Checking a proposed bound for a compass model on a square with a triangular roof

Each site has a spin ½ with Pauli matrices X, Y, Z, and a string is a product of these. A bound on the lowest eigenvalue E₀ is claimed by adding the numbered lines. Is the proof sound, and is the claim true?
  (a) H = 2Z₁Z₂ + 3Y₁Y₄ + 3X₁X₅ + 3X₂X₃ + 3Y₂Y₅ + Z₃Z₄
    (1) 2Z₁Z₂ + 3X₂X₃ + 3Y₂Y₅ ≥ −√22, as these anticommute
    (2) Z₃Z₄ ≥ −1
    (3) 3Y₁Y₄ + 3X₁X₅ ≥ −3√2, as these anticommute
    Claim: E₀ ≥ −1 − 3√2 − √22
  (b) H = Z₁Z₂ + X₁X₄ + 3Y₁Y₅ + Y₂Y₃ + 3X₂X₅ + Z₃Z₄
    (1) 3X₂X₅ + 3Y₁Y₅ ≥ −3√2, as these anticommute
    (2) Y₂Y₃ ≥ −1
    (3) X₁X₄ + Z₃Z₄ ≥ −√2, as these anticommute
    Claim: E₀ ≥ −1 − 4√2
  (c) H = X₁X₂ − 3Z₁Z₄ + Y₁Y₅ − 3Z₂Z₃ + X₂X₅ + X₃X₄
    (1) X₁X₂ − 3Z₁Z₄ + Y₁Y₅ ≥ −√11, as these anticommute
    (2) −3Z₂Z₃ + X₃X₄ ≥ −√10, as these anticommute
    (3) X₂X₅ ≥ −1
    Claim: E₀ ≥ −1 − √10 − √11

Proved bounds are rounded outwards (lower ones down, upper ones up). Percentages come from the rounded numbers as printed.

(a) Line by line:
(1) (2Z₁Z₂ + 3X₂X₃ + 3Y₂Y₅)² = 22, so the minimum is −√22.
(2) (Z₃Z₄)² = 1, so the minimum is −1.
(3) (3Y₁Y₄ + 3X₁X₅)² = 18, so the minimum is −3√2.
The left sides add up to H. So the proof is sound, and E₀ ≥ −1 − 3√2 − √22 ≥ −9.9331.

For an upper bound, take these blocks side by side (unnormalized, with Z = 1 on ↑):
  (5 − 2i)|↑↑↑⟩ + (−4 − i)|↑↑↓⟩ + (−1 + 4i)|↑↓↑⟩ + 7|↑↓↓⟩ + (2 − 5i)|↓↑↑⟩ + (−3 + 6i)|↓↑↓⟩ − |↓↓↑⟩ + (2 − 6i)|↓↓↓⟩ on sites 1, 2 and 5, with ⟨Y₁⟩ = −172/227, ⟨X₂⟩ = −170/227, ⟨X₁X₅⟩ = −126/227, ⟨Z₁Z₂⟩ = −53/227, ⟨Y₂Y₅⟩ = −132/227
  4|↑↑⟩ + 5i|↑↓⟩ + 5|↓↑⟩ + 4i|↓↓⟩ on sites 3 and 4, with ⟨X₃⟩ = ⟨Y₄⟩ = 40/41, ⟨Z₃Z₄⟩ = −9/41
A term's mean is the product of its parts' means in the blocks. This gives ⟨H⟩ = 2·(−53/227) + 3·(−172/227)·(40/41) + 3·(−126/227) + 3·(−170/227)·(40/41) + 3·(−132/227) − 9/41 ≤ −8.5057.

Hence −9.9331 ≤ E₀ ≤ −8.5057, a gap of 17% of the trial energy's depth below the spectrum's mean (at 0). Numerically (uncertified) E₀ ≈ −8.7005, so the lower bound has 86% of the slack.

(b) Line by line:
(1) (3X₂X₅ + 3Y₁Y₅)² = 18, so the minimum is −3√2.
(2) (Y₂Y₃)² = 1, so the minimum is −1.
(3) (X₁X₄ + Z₃Z₄)² = 2, so the minimum is −√2.
The left sides add up to H − (Z₁Z₂), not to H. With the missing term bounded by its size, the argument proves only E₀ ≥ −3√2 − 1 − √2 − 1 = −2 − 4√2 ≥ −7.6569, against the claimed −1 − 4√2 ≈ −6.6569.

For an upper bound, take these blocks side by side:
  3|↑↑↑⟩ + (−3 + 4i)|↑↑↓⟩ + (1 − i)|↑↓↑⟩ − 7|↑↓↓⟩ + (5 − 5i)|↓↑↑⟩ + (−2 + i)|↓↑↓⟩ + 5|↓↓↑⟩ + (−3 + 2i)|↓↓↓⟩ on sites 1, 2 and 5, with ⟨X₁⟩ = 51/89, ⟨Y₂⟩ = 49/89, ⟨Y₁Y₅⟩ = −59/89, ⟨Z₁Z₂⟩ = −17/89, ⟨X₂X₅⟩ = −63/89
  |↑↑⟩ − 2|↑↓⟩ − 2i|↓↑⟩ + i|↓↓⟩ on sites 3 and 4, with ⟨Y₃⟩ = ⟨X₄⟩ = −4/5, ⟨Z₃Z₄⟩ = −3/5
This gives ⟨H⟩ = −17/89 + (51/89)·(−4/5) + 3·(−59/89) + (49/89)·(−4/5) + 3·(−63/89) − 3/5 = −2582/445 ≤ −5.8022. That does not contradict the claim.

On any set of mutually anticommuting strings P, Σ⟨P⟩² ≤ 1, because the operator Σ⟨P⟩P has the mean Σ⟨P⟩² and squares to that same number. These inequalities can be added with weights. The weighted sets
  1 × {Y₂Y₃, Z₃Z₄}
  1 × {X₁X₄, Z₃Z₄}
  1 × {Z₁Z₂, Y₂Y₃, X₂X₅}
  1 × {Z₁Z₂, X₁X₄, Y₁Y₅}
  5 × {Z₁Z₂, Y₁Y₅, X₂X₅}
add up to 7⟨Z₁Z₂⟩² + 2⟨X₁X₄⟩² + 6⟨Y₁Y₅⟩² + 2⟨Y₂Y₃⟩² + 6⟨X₂X₅⟩² + 2⟨Z₃Z₄⟩² ≤ 9. By Cauchy–Schwarz, with each squared coupling divided by its coefficient in that sum,
  ⟨H⟩² ≤ 9·(1/7 + 1/2 + 9/6 + 1/2 + 9/6 + 1/2) = 585/14,
so E₀ ≥ −6.4642. The claim is true, though its proof was not sound.

Hence −6.4642 ≤ E₀ ≤ −5.8022, a gap of 11% of the trial energy's depth below the spectrum's mean (at 0). Numerically E₀ ≈ −5.8863, so the lower bound has 87% of the slack.

(c) Line by line:
(1) (X₁X₂ − 3Z₁Z₄ + Y₁Y₅)² = 11, so the minimum is −√11.
(2) (−3Z₂Z₃ + X₃X₄)² = 10, so the minimum is −√10.
(3) (X₂X₅)² = 1, so the minimum is −1.
The left sides add up to H. So the proof is sound, and E₀ ≥ −1 − √10 − √11 ≥ −7.4790.

For an upper bound, start from the uniform mixture with Z₂Z₃ = Z₁Z₄ = 1. With c = cos θ and s = sin θ, U = exp(iθG/2) has U†PU = cP + i·sPG if P anticommutes with G. Apply U in turn for
  G = X₁Z₄Y₅, c₁ = 24/25, s₁ = −7/25
  G = Y₂Z₃X₅, c₂ = 24/25, s₂ = 7/25
  G = Y₁X₂Z₄, c₃ = 40/41, s₃ = 9/41
  G = Z₁X₃Y₄, c₄ = 40/41, s₄ = 9/41
Only products of the fixed strings have nonzero means in the starting state, so ⟨X₁X₂⟩ = −c₁s₃c₄ = −1728/8405, ⟨Z₁Z₄⟩ = c₁c₃c₄ = 1536/1681, ⟨Y₁Y₅⟩ = s₁c₂c₄ = −1344/5125, ⟨Z₂Z₃⟩ = c₂c₃c₄ = 1536/1681, ⟨X₂X₅⟩ = −s₂ = −7/25, ⟨X₃X₄⟩ = −c₁c₃s₄ = −1728/8405. This gives ⟨H⟩ = −1728/8405 − 3·(1536/1681) − 1344/5125 − 3·(1536/1681) − 7/25 − 1728/8405 ≤ −6.4358.

Hence −7.4790 ≤ E₀ ≤ −6.4358, a gap of 16% of the trial energy's depth below the spectrum's mean (at 0). Numerically E₀ ≈ −6.6630, so the lower bound has 78% of the slack.